A ground-state bootstrap for the J₁–J₂ XX chain

Each site n ∈ ℤ has a spin ½, with Pauli matrices Xₙ, Yₙ, Zₙ, and

H = Σₙ [XₙXₙ₊₁ + YₙYₙ₊₁ − XₙXₙ₊₂ − YₙYₙ₊₂].

Without a trial state, bound ⟨XₙXₙ₊₂⟩ and the energy per site, e, in every translation-invariant ground state.

Bounds are rounded outwards (lower ones down, upper ones up). Widths and percentages come from the printed bounds.

A ground state is stationary and no local operator A can lower its energy, so ⟨[H, A]⟩ = 0 and ⟨A†[H, A]⟩ ≥ 0. Here

[H, Xₙ] = 2i(−Yₙ₋₁Zₙ − ZₙYₙ₊₁ + Yₙ₋₂Zₙ + ZₙYₙ₊₂),
[H, Yₙ] = 2i(Xₙ₋₁Zₙ + ZₙXₙ₊₁ − Xₙ₋₂Zₙ − ZₙXₙ₊₂),
[H, Zₙ] = 2i(−Xₙ₋₁Yₙ + Yₙ₋₁Xₙ + XₙYₙ₊₁ − YₙXₙ₊₁ + Xₙ₋₂Yₙ − Yₙ₋₂Xₙ − XₙYₙ₊₂ + YₙXₙ₊₂).

A semidefinite program over locally translation-invariant density matrices on four spins gives only ⟨XₙXₙ₊₂⟩ ≥ −1. Each line adds one equation, or the real part of one inequality, rescaled and with its strings translated to the origin. It was picked for its gain and brevity, from up to 12 violated ones tried at that step. Its value at the previous optimum and the program's new bound follow. Any last steps that gained almost nothing are left out.
- A = Y₁Y₂: ⟨X₁X₂ − 2X₁X₃⟩ ≤ 0 (was 2.00), and now ⟨XₙXₙ₊₂⟩ ≥ −0.201.

Starting afresh from e ≤ 2.001:
- A = Z₁Z₂: ⟨X₁X₂ + Y₁Y₂ − 2X₁X₃ − 2Y₁Y₃⟩ ≤ 0 (was 4.00), and now e ≤ 0.667.
- A = Z₂ + 2iX₁Y₂ − 2iY₁X₂: ⟨11X₁X₂ + 11Y₁Y₂ − 4Z₁Z₂ − 7X₁X₃ − 7Y₁Y₃ − 2X₁X₄ − 2Y₁Y₄⟩ ≤ −4 (was 10.00), and now e ≤ 0.039.
- A = X₁ − iY₁Z₂ + iZ₁Y₂: ⟨3X₁X₂ + 2Y₁Y₂ + Z₁Z₂ − 6X₁X₃ − 2Y₁Y₃ + 2X₁X₄ − Y₁Y₄⟩ ≤ −1 (was 1.18), and now e ≤ −0.021.
The short conditions tried left ⟨XₙXₙ₊₂⟩ ≤ 1 almost or wholly unchanged.

The state may be averaged over complex conjugation and over the Pauli strings that commute with H, which settles many equations. With the remaining ones that fit the window (for single strings A within it), and the inequalities of all A on k adjacent spins, the bounds are as follows. Widths are those of e, relative to the estimate |e| ≈ 2.27176 from the trial state below.

spins | k | equations | ⟨XₙXₙ₊₂⟩ | e | width / |e| | time
3 | 1 | 0 | −0.334 to 1 | −2.733 to 0.001 | 120% | 0.05 s
4 | 2 | 0 | −0.109 to 1 | −2.733 to −0.417 | 102% | 0.08 s
5 | 3 | 6 | 0.065 to 0.917 | −2.432 to −1.115 | 58% | 0.3 s
6 | 4 | 18 | 0.157 to 0.883 | −2.431 to −1.573 | 38% | 7 s

A matrix-product state of bond dimension 32 has ⟨XₙXₙ₊₂⟩ = 0.5846 and proves e ≤ −2.27176. On six spins:

conditions | ⟨XₙXₙ₊₂⟩
equations only | −0.914 to 0.930
equations, k = 1 | −0.334 to 0.930
equations, k = 2 | −0.019 to 0.930
equations, k = 3 | 0.097 to 0.887
equations, k = 4 | 0.157 to 0.883
e ≤ −2.27176 only | 0.185 to 0.928
equations, k = 4, e ≤ −2.27176 | 0.288 to 0.818

On six spins positivity alone gives e ≥ −2.431, and commutators add nothing to these digits. Without a trial state, the best bounds are 0.157 ≤ ⟨XₙXₙ₊₂⟩ ≤ 0.883 and −2.431 ≤ e ≤ −1.573. They come from the first table's row for six spins. The programs' certificates are not printed.